Is there a gap in a qubit chain with the move 010 ↔ 100?

Each site of an infinite chain has the states |0⟩, |1⟩, and H = Σhᵢ, where hᵢ acts on 3 consecutive sites as P₁ + 2P₂, with orthogonal projectors on
P₁: |010⟩ + 2|100⟩
P₂: the span of |000⟩, |011⟩, |101⟩
Bound Δ, the infimum of the positive spectrum over all finite defects and domain walls between zero-energy states.

All bounds are rounded outwards (lower ones down, upper ones up). The percentage width comes from the printed bounds, as does the percentage after “at least”, which is rounded down.

The moves conserve the count N(1). Up to period 3, the repeating pattern on which no term acts is 1.

Upper bounds. H maps a finite defect in such patterns only to other shapes and positions of it, and any positive level among these is at least Δ. A search of hundreds of defects for low levels gave these examples:
- …111 00110 111… and …111 010110 111… form a closed class, which stays in place. On it 5H = [[34,2], [2,51]]. Here the lowest level is (85 − √305)/10 ≤ 6.754.
- …111 0 111… cannot move. On it H = 4.
- …111 00 111… and …111 010 111… form a closed class, which stays in place. On it 5H = [[14,2], [2,31]]. Here the lowest level is (45 − √305)/10 ≤ 2.75358.

On 4 sites, h₁+h₂ splits the strings on which it acts into connected classes:
0000 (and 1 more with this spectrum): 4
0001 (and 4 more with this spectrum): 2
0010 0100 1000: [[1,2,0], [2,5,2], [0,2,14]]/5, characteristic polynomial 25x³ − 100x² + 81x − 2, eigenvalues 0.0255, 1.09, 2.89
0101 1001 (and 1 more with this spectrum): [[11,2], [2,4]]/5, characteristic polynomial 5x² − 15x + 8, eigenvalues (15 − √65)/10, (15 + √65)/10

On 5 sites, h₁+h₂+h₃ has these classes:
00000: 6
00001 (and 5 more with this spectrum): 4
00010 00100 01000 10000: [[11,2,0,0], [2,5,2,0], [0,2,15,2], [0,0,2,24]]/5, characteristic polynomial (x − 3)(25x³ − 200x² + 427x − 228), eigenvalues 0.810, 2.30, 3, 4.89
00101 01001 10001: [[11,2,0], [2,5,2], [0,2,14]]/5, characteristic polynomial 25x³ − 150x² + 271x − 134, eigenvalues 0.805, 2.30, 2.90
00110 (and 4 more with this spectrum): 2
01010 01100 10010 10100 11000: [[12,2,2,0,0], [2,14,0,0,0], [2,0,5,2,0], [0,0,2,15,2], [0,0,0,2,14]]/5, characteristic polynomial 625x⁵ − 7500x⁴ + 34775x³ − 77000x² + 79784x − 29640, eigenvalues 0.817, 2.23, 2.53, 3.07, …
01011 10011: [[21,2], [2,14]]/5, characteristic polynomial 5x² − 35x + 58, eigenvalues (35 − √65)/10, (35 + √65)/10
10101 11001: [[21,2], [2,4]]/5, characteristic polynomial 5x² − 25x + 16, eigenvalues (25 − √305)/10, (25 + √305)/10
11010 11100: [[11,2], [2,4]]/5, characteristic polynomial 5x² − 15x + 8, eigenvalues (15 − √65)/10, (15 + √65)/10

A short certificate, checked exactly, is M = 0.75{h₁,h₂} + 0.25{h₃,h₄} + 0.9{h₁,h₃} + 0.1{h₂,h₄} + {h₁,h₄} + ΣᵢΣ_P aᵢ(P) g(P) Pᵢ ≥ 0, where h = Σg(P) P:
projector | g | a₁, a₂, a₃, a₄ | g − Σa
P₁ | 1 | −1.5, 0.1, 0.15, 0.46 | 1.79
P₂ | 2 | 0.01, 0.13, 0.06, 0.01 | 1.79
The anticommutators have total weight 1 at each distance up to 3, as in H², and farther terms commute and have products ≥ 0. So the translates of M add up to at most H² − 1.79H, and Δ ≥ 1.79.

Lower bounds. Let εₘ be the least nonzero level of m consecutive terms with open ends. Terms more than 2 apart commute, so their products are ≥ 0, and ‖h‖ ≤ 2. Squaring the block and adding its translates, as Knabe did, then gives Δ ≥ (mεₘ − 2² × 2)/(m − 2), which no length below makes positive. More flexibly, a semidefinite program makes Σᵢⱼhᵢhⱼ/(m − |i − j|) − γΣhᵢ/m + Y⊗1 − 1⊗Y ≥ 0 on the block, where Y acts on the excited states of m − 1 terms, within each class of strings that they connect. Over all translates Y cancels and only distant products are missing, so H² ≥ γH and Δ ≥ γ.
m | largest matrix | εₘ ≥ | in the class of | unknowns in Y | γ | seconds
3 | 5 | 0.6937 | 11010 | 19 | 0.400 | 0.09
4 | 9 | 0.6937 | 111010 | 52 | 2.26 | 0.2
5 | 14 | 0.6937 | 1111010 | 143 | 2.64 | 0.4
6 | 28 | 0.6937 | 11111010 | 423 | 2.75357 | 0.7
7 | 48 | 0.6937 | 111111010 | – | not run | 0.1
8 | 90 | 0.6937 | 1111111010 | – | not run | 0.3
9 | 165 | 0.6937 | 11111111010 | – | not run | 0.5

What mattered at m = 6. Each version of that inequality is limited by a worst block state (uncertified), whose products at distance 0, 1, … add up to about the best γ, in units of its energy. With Y = 0 it has ≈0, ≈0, ≈0, ≈0, 23, 77% of its energy on successive terms, whereas Y forces equal shares.
version | % of its energy in the leading parts of h | products by distance | γ
Y = 0 | P₁: 78, P₂: 22 | 1.225, −0.634, ≈0, ≈0, ≈0, ≈0 | 0.591
no products beyond distance 2 | P₁: 71, P₂: 29 | 1.285, −0.227, −0.255 | 0.803
full | P₂: 75, P₁: 25 | 1.746, −0.087, 1.056, 0.039, ≈0, ≈0 | 2.75357

So 2.75357 ≤ Δ ≤ 2.75358, a width of under 0.001% of the upper bound. The level ε₉ ≤ 0.6938, with ≈0, ≈0, ≈0, ≈0, ≈0, ≈0, ≈0, 19, 81% of its energy on successive terms, lies at least 74% below Δ: the ends put it inside the bulk gap.